Slowest relaxation of a stirred mixture of 4 species

N particles react by
2A ⇌ A + B, k = 1 forward, 1 back
A + C ⇌ B + D, k = 1 forward, 2 back
B + C ⇌ B + D, k = 1 forward, 2 back
2C ⇌ C + D, k = 1 forward, 2 back
C + D ⇌ 2D, k = 1 forward, 2 back
at rates k·nn′/N, or k·n(n − 1)/N for like reactants. Bound the master equation's least nonzero decay rate Δ, over all compositions, as N → ∞.

All bounds are rounded outwards (lower ones down, upper ones up). The percentage width comes from the printed bounds.

Write dp/dt = −Hp/N. Detailed balance holds at A:B:C:D = 1:1:2:1, so H is similar to a sum of positive terms hᵢⱼ, one for each pair of particles. It conserves n(C) + n(D). Two particles: H = [[2,−1], [−2,1]] on AA,AB; H = [[1,0,−2], [0,1,−2], [−1,−1,4]] on AC,BC,BD; H = [[2,−2,0], [−2,3,−4], [0,−1,4]] on CC,CD,DD; and H = 0 on any other pair. So a pair term has norm 6.

Upper bounds. The fractions obey a′ = −a² + ab − ac + 2bd, b′ = a² − ab + ac − 2bd, c′ = −ac − bc + 4bd − c² + cd + 2d², d′ = ac + bc − 4bd + c² − cd − 2d². Near an equilibrium, linear observables are eigenfunctions up to an error of order 1/√N, so each nonzero eigenvalue x of the linearized dynamics is at least Δ. Among the species present, its matrix is minus the Jacobian. For absent species it is instead minus the rate matrix of one such particle in that background, which counts as lost when a reaction leaves two of them. A search for equilibria with low x gave these examples. By composition A:B:C:D,
0:1:0:0 has [[1,0,0,0], [0,0,0,0], [0,0,1,−2], [0,0,−1,4]], x(x − 1)(x² − 5x + 2) = 0, so Δ ≤ (5 − √17)/2 ≤ 0.43845.
1:1:0:0 has [[1,−1,0,0], [−1,1,0,0], [0,0,2,−4], [0,0,−2,4]]/2, x²(x − 1)(x − 3) = 0, so Δ ≤ 1.
0:0:2:1 has [[2,−2,0,0], [−2,2,0,0], [0,0,3,−6], [0,0,−3,6]]/3, x²(3x − 4)(x − 3) = 0, so Δ ≤ 4/3.
3:3:2:1 has [[5,−5,3,−6], [−5,5,−3,6], [2,−2,9,−18], [−2,2,−9,18]]/9, x²(9x² − 37x + 26) = 0, so Δ ≤ (37 − √433)/18 ≤ 0.8996.
1:1:2:1 has [[3,−3,1,−2], [−3,3,−1,2], [2,−2,5,−10], [−2,2,−5,10]]/5, x²(25x² − 105x + 78) = 0, so Δ ≤ (21 − √129)/10 ≤ 0.9643.
1:1:4:2 has [[5,−5,1,−2], [−5,5,−1,2], [4,−4,8,−16], [−4,4,−8,16]]/8, x²(8x² − 34x + 27) = 0, so Δ ≤ (17 − √73)/8 ≤ 1.057.

Lower bounds. H² sums products of pair terms that coincide (≥ 0), share one particle (T) or are disjoint (R ≥ 0). If T + tR ≥ κH for n particles and some fixed t, averaging over the n-subsets of N particles gives T + tR(n − 3)/(N − 3) ≥ κH(N − 2)/(n − 2). For large N the left side is at most H², so Δ ≥ κ/(n − 2). For n = 3, κ is the least generalized eigenvalue away from the zero mode. On the classes of connected states on which H acts:
AAA,AAB,ABB: H = [[6,−2,0], [−6,4,−2], [0,−2,2]], T = [[30,−14,4], [−42,20,−6], [12,−6,2]], κ² − 6κ + 1 = 0, κ = 3 − 2√2
AAC,AAD,ABC,ABD,BBC,BBD: H = [[4,0,−1,−2,0,0], [0,2,0,−1,0,0], [−2,0,3,−2,0,−4], [−2,−2,−1,5,0,0], [0,0,0,0,2,−4], [0,0,−1,0,−2,8]], T = [[10,4,−4,−6,0,4], [2,0,1,−4,0,0], [−8,4,8,−2,4,−24], [−6,−8,−1,10,0,4], [0,0,2,0,6,−20], [2,0,−6,2,−10,36]], 3κ⁵ − 23κ⁴ + 29κ³ + 93κ² − 164κ − 2 = 0, κ = −2.003
ACC,ACD,ADD,BCC,BCD,BDD: H = [[4,−2,0,0,−2,0], [−2,4,−4,0,0,−4], [0,−1,4,0,0,0], [0,0,0,4,−4,0], [−2,0,0,−4,8,−8], [0,−1,0,0,−2,12]], T = [[10,−6,0,4,−14,24], [−6,8,−4,0,10,−44], [0,−1,0,0,0,4], [4,0,0,18,−28,24], [−14,10,0,−28,60,−112], [6,−11,4,6,−28,104]], 10κ⁵ − 161κ⁴ + 680κ³ − 684κ² − 296κ + 201 = 0, κ = −0.5731
CCC,CCD,CDD,DDD: H = [[6,−4,0,0], [−6,8,−8,0], [0,−4,10,−12], [0,0,−2,12]], T = [[36,−36,24,0], [−54,78,−96,72], [18,−48,102,−180], [0,6,−30,108]], (κ − 3)(2κ − 15)(κ − 12) = 0, κ = 3
That proves nothing.
For n = 4, t = 1, κ is the least generalized eigenvalue away from the zero mode. On the classes of connected states on which H acts:
AAAA,AAAB,AABB,ABBB: H = [[12,−3,0,0], [−12,9,−4,0], [0,−6,6,−3], [0,0,−2,3]], T + R = [[144,−54,12,0], [−216,114,−48,12], [72,−72,48,−18], [0,12,−12,6]], (κ − 6)(κ² − 15κ + 6) = 0, κ = (15 − √201)/2
the 8 states connected to AAAC: 29κ⁷ − 1067κ⁶ + 15247κ⁵ − 105053κ⁴ + 344512κ³ − 407876κ² − 108736κ + 175552 = 0, κ = −0.6055
the 9 states connected to AACC: κ = 0.1162
the 8 states connected to ACCC: κ = 0.8069
CCCC,CCCD,CCDD,CDDD,DDDD: H = [[12,−6,0,0,0], [−12,15,−12,0,0], [0,−9,18,−18,0], [0,0,−6,21,−24], [0,0,0,−3,24]], T + R = [[168,−132,64,0,0], [−264,330,−328,192,0], [96,−246,444,−588,384], [0,48,−196,510,−912], [0,0,16,−114,528]], (κ − 6)(κ − 14)(κ − 22)(κ − 30) = 0, κ = 6
That proves nothing.

Lower bounds on Δ as n grows. Knabe's version uses only the n-particle gap ε and the pair term's norm, and the other columns are κ/(n − 2):
n | largest matrix | gap ε of H ≥ | Knabe (ε − 6)/(n − 2) | t = 0 | t = 1 | t = 100 | seconds
3 | 6 | 0.9661 | none | fails (≈ −2.0) | fails (≈ −2.0) | fails (≈ −2.0) | 0.02
4 | 9 | 1.301 | none | fails (≈ −0.64) | fails (≈ −0.30) | fails (≈ −0.025) | 0.02
5 | 12 | 1.627 | none | fails (≈ −0.097) | 0.00998 | 0.251 | 0.04
7 | 20 | 2.353 | none | 0.0662 | 0.169 | 0.401 | 0.08
10 | 36 | 3.598 | none | 0.117 | 0.274 | 0.4332 | 0.1
15 | 72 | 5.821 | none | 0.149 | 0.354 | 0.4370 | 0.3
25 | 182 | 10.24 | 0.184 | 0.168 | 0.396 | 0.43772 | 2

So 0.43772 ≤ Δ ≤ 0.43845, a width of 0.17% of the upper bound. A worst state (uncertified) at n = 25, t = 100 has mean composition ≈0:96:3:1%, against 0:100:0:0% for the best equilibrium above.